Lowest level of a polyomino of 13 squares with repulsive and attractive walls

· A B · · ·
· C D E F G
H I J K L ·
· · · M · ·

In the union of these 13 unit squares, a particle has the energy ∫|∇ψ|² + ∮αψ², so that ∂ψ/∂n + αψ = 0 on the boundary. Here α = −2 along the top of H; and α = 5 on every other wall. Bound the lowest eigenvalue λ, in the continuum, and decide its sign. Also bound s = ∫ψ² over the wall with α = −2, for the normalized ground state.

Bounds are rounded outwards (lower ones down, upper ones up). Gaps and the bounds on s come from the printed numbers.

A constant ψ gives λ ≤ (5×19 − 2×1)/13 = 93/13. Along a straight run of squares, the energy per unit probability is at least the lowest level of an interval with the same length and end coefficients.

direction | runs | length | α at the ends | level ≥
along x | AB | 2 | 5, 5 | 1.7261
along x | CDEFG, HIJKL | 5 | 5, 5 | 0.3386
along x | M | 1 | 5, 5 | 5.2187
along y | ACI, BDJ, EKM | 3 | 5, 5 | 0.8560
along y | FL | 2 | 5, 5 | 1.7261
along y | G | 1 | 5, 5 | 5.2187
along y | H | 1 | −2, 5 | −3.8658

No square's two runs are cheaper than H's, so slicing gives λ ≥ −3.5272.

From above, try a piecewise bilinear ψ with these corner values:

 ·  1  3  0  ·  ·  ·
 ·  3 17  7  3  1  0
 5 10 20 20 12  2  0
 0  3  4  5  4  0  ·
 ·  ·  ·  0  0  ·  ·

Summed over A to M, ∫|∇ψ|² = (912 + 964 + 1030 + 634 + 958 + 430 + 16 + 316 + 1056 + 1444 + 964 + 480 + 124)/6 = 4664/3 and ∫ψ² = (1716 + 2110 + 6136 + 9508 + 4444 + 928 + 28 + 886 + 3588 + 6124 + 4252 + 960 + 244)/36 = 10231/9. The integral of ψ² is 175/3 where α = −2 and 171 where α = 5. So λ ≤ 20637/10231 ≤ 2.018.

Hersch's method gives each shared edge its own number p, and adds p∫ψ² over that edge to the energy on one side and −p∫ψ² on the other, which changes nothing in total. Each square then separates into intervals with these Robin coefficients at their ends (α at walls), and λ is at least the lowest square's level. The table gives each interval's two coefficients and its ground state, with rounded constants and coordinates measured within the square, and adds up the exact levels, each rounded down.

square | x ends: ground state | y ends: ground state | level ≥
A | (5, −0.2): sin(1.17x + 0.23) | (−1.3, 5): sinh(1.14(1−y) + 0.23) | 1.3725 − 1.3100 = 0.0625
B | (0.2, 5): sin(1.43(1−x) + 0.28) | (−1.5, 5): sinh(1.40(1−y) + 0.29) | 2.0475 − 1.9629 = 0.0846
C | (5, 1.1): sin(1.78x + 0.34) | (−1.7, 1.3): cosh(1.72(1−y) + 0.99) | 3.1741 − 2.9420 = 0.2321
D | (−1.1, 1.4): sinh(1.07(1−x) + 1.0) | (0.2, 1.5): cos(1.11y − 0.18) | −1.1344 + 1.2348 = 0.1004
E | (−1.4, 1.3): cosh(1.41(1−x) + 1.6) | (0.2, 5): sin(1.43(1−y) + 0.28) | −1.9787 + 2.0475 = 0.0688
F | (−1.3, 2.3): sinh(1.24(1−x) + 0.60) | (−0.1, 5): sin(1.25(1−y) + 0.24) | −1.5265 + 1.5535 = 0.0270
G | (−2.3, 5): sinh(2.28(1−x) + 0.49) | (5, 5): sin(2.28y + 0.43) | −5.2084 + 5.2187 = 0.0103
H | (5, 1.9): sin(1.96x + 0.37) | (5, −2): sinh(1.97y + 0.42) | 3.8610 − 3.8658 = −0.0048
I | (−1.9, 1.1): cosh(1.92(1−x) + 0.65) | (5, 1.7): sin(1.93y + 0.37) | −3.6951 + 3.7101 = 0.0150
J | (−1.1, 1): cosh(1.11(1−x) + 1.5) | (5, −0.2): sin(1.17y + 0.23) | −1.2383 + 1.3725 = 0.1342
K | (−1, 1.4): sinh(0.942(1−x) + 0.82) | (2.3, −0.2): sin(0.969y + 0.40) | −0.8881 + 0.9381 = 0.0500
L | (−1.4, 5): sinh(1.28(1−x) + 0.26) | (5, 0.1): sin(1.38y + 0.27) | −1.6291 + 1.8906 = 0.2615
M | (5, 5): sin(2.28x + 0.43) | (5, −2.3): sinh(2.28y + 0.49) | 5.2187 − 5.2084 = 0.0103

Hence λ ≥ −0.0048, set by H. Subdividing tightens this. Each row below uses the optimal p on its grid for the lower bound, and Rayleigh–Ritz with piecewise biquadratic functions for the upper one. The best trial state's kinetic energy is 5.60. Graded parts grow as 1:3:5:… from both ends.

parts per side | numbers p | functions | lower | upper | gap/kinetic energy | time
1 | 16 | 73 | 0.0088 | 0.9851 | 17% | 9 ms
2 equal | 84 | 249 | 0.2183 | 0.7439 | 9.4% | 30 ms
4 graded | 376 | 913 | 0.4753 | 0.6203 | 2.6% | 40 ms
8 graded | 1584 | 3489 | 0.5591 | 0.5977 | 0.69% | 0.2 s
16 graded | 6496 | 13633 | 0.5839 | 0.5940 | 0.18% | 0.8 s

The attraction is too weak to pull λ below zero, which row 1 above is the first to prove.

If α = −2 is changed to β, the old ground state shows that the new level is at most 0.5940 + (β + 2)s.

β | lower | upper | hence
−3 | −3.814 | −3.791 | s ≤ 4.41
−2.2 | −0.110 | −0.090 | s ≤ 3.52
−1.8 | 1.133 | 1.149 | s ≥ 2.69
−1 | 1.7231 | 1.7248 | s ≥ 1.12

The best biquadratic trial state has s = 3.13.